A two-electron InAs quantum dot in a magnetic field

Two electrons move in a continuous plane with ħω₀ = 3 meV of parabolic confinement and a perpendicular field of 0.1 T. InAs is modelled by one band with m* = 0.023, dielectric constant 15.2 and |g*| = 15, taking 1 hartree = 27211.4 meV and μ_B = 0.057884 meV/T as exact. Is the ground state a singlet or a triplet?

Bounds on ε, on energies and on the fields at which levels change order are rounded outwards (lower ones down, upper ones up). Percentages come from the printed bounds.

In meV, ½ħω_c = 0.057884 × 0.1/0.023 = 0.251670, ħω = √(3² + 0.251670²) = 3.01054, and the effective hartree is 27211.4 × 0.023/15.2² = 2.70889. So the relative motion is p² + r²/4 + λ/r with λ = √(2.70889/3.01054) = 0.948579. If λ/r raises its lowest level of angular momentum m by ε, the energy is 3.01054(2 + m + ε) − 0.251670m, less 15 × 0.057884 × 0.1 = 0.086826 for the triplets of odd m. Only m ≥ 0 can win.

In the free state, Bazley gives ε ≥ min(λ/⟨r⟩, 2), and first order ε ≤ λ⟨r⟩/(2m + 1). The tangent 1/r ≥ 3/2a − r²/2a³ leaves an oscillator.
m | ⟨r⟩ | Bazley | a | tangent | first order
0 | √(π/2) | 0.756 | 1.6 | 0.8893 + 1(√0.5368 − 1), so 0.621 | 1.189
1 | (3/2)√(π/2) | 0.504 | 2.1 | 0.6776 + 2(√0.7951 − 1), so 0.460 | 0.595
2 | (15/8)√(π/2) | 0.403 | 2.5 | 0.5691 + 3(√0.8786 − 1), so 0.381 | 0.446

Now let f be that state times n powers of r. Rayleigh–Ritz gives upper bounds, and the inner projection λ/r ≥ λ|g⟩⟨g|r|g⟩⁻¹⟨g|, on the functions g = (free Hamiltonian − energy)f, gives lower ones.
m | at λ = 0 | simple bounds | n = 8
0 | 6.021 | [8.297, 9.601] | [8.90388, 8.90389]
1 | 8.693 | [10.210, 10.485] | [10.40064, 10.40065]
2 | 11.539 | [12.752, 12.882] | [12.85193, 12.85194]
The tangent at a = 2.9 puts m = 3 above 15.210 even with the Zeeman term, and rises by about 2.6 for each further m. So the ground state is the m = 0 singlet, with the m = 1 triplet 1.49675 to 1.49677 meV higher. The simple bounds already decide among the listed m.

The first five m have these energies at other fields, where a higher m may lie lower.
B (T) | ħω | λ | m = 0 | m = 1 | m = 2 | m = 3 | m = 4
0 | √(9 + 0²) = 3.000 | 0.9502 | [8.876, 8.877] | [10.704, 10.705] | [13.310, 13.311] | [16.101, 16.102] | [18.968, 18.969]
0.025 | √(9 + 0.06292²) = 3.001 | 0.9501 | [8.878, 8.879] | [10.621, 10.622] | [13.187, 13.188] | [15.894, 15.895] | [18.720, 18.721]
0.05 | √(9 + 0.1258²) = 3.003 | 0.9498 | [8.883, 8.884] | [10.543, 10.544] | [13.070, 13.071] | [15.694, 15.695] | [18.481, 18.482]
0.15 | √(9 + 0.3775²) = 3.024 | 0.9465 | [8.937, 8.938] | [10.274, 10.275] | [12.655, 12.656] | [14.961, 14.962] | [17.603, 17.604]
0.2 | √(9 + 0.5033²) = 3.042 | 0.9437 | [8.984, 8.985] | [10.165, 10.166] | [12.481, 12.482] | [14.635, 14.636] | [17.213, 17.214]
0.3 | √(9 + 0.75501²) = 3.0935 | 0.9358 | [9.116, 9.117] | [9.997, 9.998] | [12.195, 12.196] | [14.061, 14.062] | [16.524, 16.525]

These selected pairs of levels provably change order:
m | n | between (T) | width/upper end | time
0 and 1 | 2 | 0.6227 and 0.6251 | 0.38% | 0.29 s
0 and 1 | 3 | 0.62428 and 0.62439 | 0.018% | 0.26 s
0 and 1 | 4 | 0.62435 and 0.62437 | 0.0032% | 0.26 s
1 and 3 | 8 | 3.23693 and 3.23694 | 0.00031% | 0.33 s